Bound states of a waveguide link with two leads

· · ↑ · · · ·
· · A B · · ·
· · C · · · ↑
· · D E F G H
· · I J · K ·
L M N · · · ·
· O · · · · ·

The lettered columns are 1, 1, 1, 2, 1, 1 and 2 wide, and the rows, from the top, 2, 1, 2, 2, 2 and 1 high. Each arrow continues its row or column to infinity. With hard walls, bound the eigenvalues λₙ of −∇² below the continuum.

Bounds are rounded outwards (lower ones down, upper ones up). Gaps and binding energies come from the printed numbers.

The leads are 1 and 2 wide, so the continuum's edge is π²/4 = 2.467401. Hersch's method gives each shared border its own number p, and adds p∫ψ² over that border to the energy on one side and −p∫ψ² on the other, which changes nothing in total. Each piece then separates into intervals with these Robin coefficients at their ends (∞ at walls), and λ₁ is at least the lowest piece's level. The table gives each interval's two coefficients and its ground state, with rounded constants and coordinates measured within the piece, and adds up the exact levels, each rounded down.

piece | x ends: ground state | y ends: ground state | level ≥
A | (∞, 1.04): sin(2.04x) | (−1.65, 2.9): sinh(1.65(2−y) + 0.65) | 4.169 − 2.719 = 1.450
B | (−1.04, ∞): sinh(1.00(2−x)) | (∞, ∞): sin(πy/2) | −1.007 + 2.467 = 1.460
C | (∞, ∞): sin(πx) | (−2.89, 1.65): cosh(2.89(1−y) + 0.65) | 9.869 − 8.381 = 1.488
D | (∞, −0.64): sin(1.00x) | (−0.01, 2.89): sin(0.665(2−y) + 0.23) | 1.005 + 0.441 = 1.446
E | (0.64, 0.93): cos(0.780x − 0.69) | (0.24, ∞): sin(0.914(2−y)) | 0.608 + 0.835 = 1.443
F | (−0.93, 0.55): cosh(1.01(1−x) + 0.61) | (∞, ∞): sin(πy/2) | −1.012 + 2.467 = 1.455
G | (−0.55, 0.41): cosh(0.619(1−x) + 0.80) | (2.9, ∞): sin(1.35(2−y)) | −0.383 + 1.829 = 1.446
H | (−0.41, ∞): sin(0.361(2−x)) | (∞, 1.01): sin(1.15y) | 0.130 + 1.314 = 1.444
I | (∞, −0.61): sin(1.04x) | (1.53, 0.01): sin(0.605y + 0.38) | 1.082 + 0.366 = 1.448
J | (0.61, ∞): sin(1.05(2−x)) | (∞, −0.24): sin(0.593y) | 1.099 + 0.351 = 1.450
K | (∞, ∞): sin(πx) | (∞, −2.9): sinh(2.90y) | 9.869 − 8.410 = 1.459
L | (∞, −1.32): sinh(1.01x) | (∞, ∞): sin(πy/2) | −1.024 + 2.467 = 1.443
M | (1.32, −0.76): sinh(0.612x + 0.50) | (2.92, ∞): sin(1.35(2−y)) | −0.375 + 1.832 = 1.457
N | (0.76, ∞): sin(1.94(1−x)) | (∞, −1.53): sinh(1.52y) | 3.777 − 2.320 = 1.457
O | (∞, ∞): sin(πx) | (∞, −2.92): sinh(2.90y) | 9.869 − 8.425 = 1.444

The lead at A, with p = −2.9, has π² − 2.9² ≥ 1.459 and the lead at H, with p = −1.01, has π²/4 − 1.01² ≥ 1.447. So λ₁ ≥ 1.443.

Cutting off a lead 1.5 widths down with a Robin wall of coefficient κ leaves a tail that costs at least its threshold minus κ². So λₙ is at least the smaller of that and the cut region's n-th level, which finite elements bound by Lehmann–Goerisch. The same functions, with tails that decay at the rate κ, give upper bounds. Binding is the edge minus the upper bound.

n | widest lead's κ | lower | upper | binding/edge | gap/binding
1 | 0.9613 | 1.54297 | 1.54299 | 37.5% | 0.0022%
2 | 0.469 | 2.24724 | 2.24730 | 8.92% | 0.027%

Neumann cuts at the arrows' tails (Robin ones in narrower leads) leave level 3 at or above 2.979, so exactly two levels lie below the edge. The maps give the trial probabilities in percent (uncertified), with the sign of ψ, or ± where both signs matter.

n = 1, with under 1% in the leads:
 ·  · <1 <1  ·  ·  ·
 ·  · <1  ·  ·  ·  ·
 ·  ·  8 48  3  1 <1
 ·  ·  7 33  · <1  ·
<1 <1 <1  ·  ·  ·  ·
 · <1  ·  ·  ·  ·  ·

n = 2, with 23% in the leads:
  ·   ·  <1  <1   ·   ·   ·
  ·   ·  <1   ·   ·   ·   ·
  ·   ·  <1  ±1  +6 +20 +47
  ·   ·  −1  −2   ·  <1   ·
 <1  <1  <1   ·   ·   ·   ·
  ·  <1   ·   ·   ·   ·   ·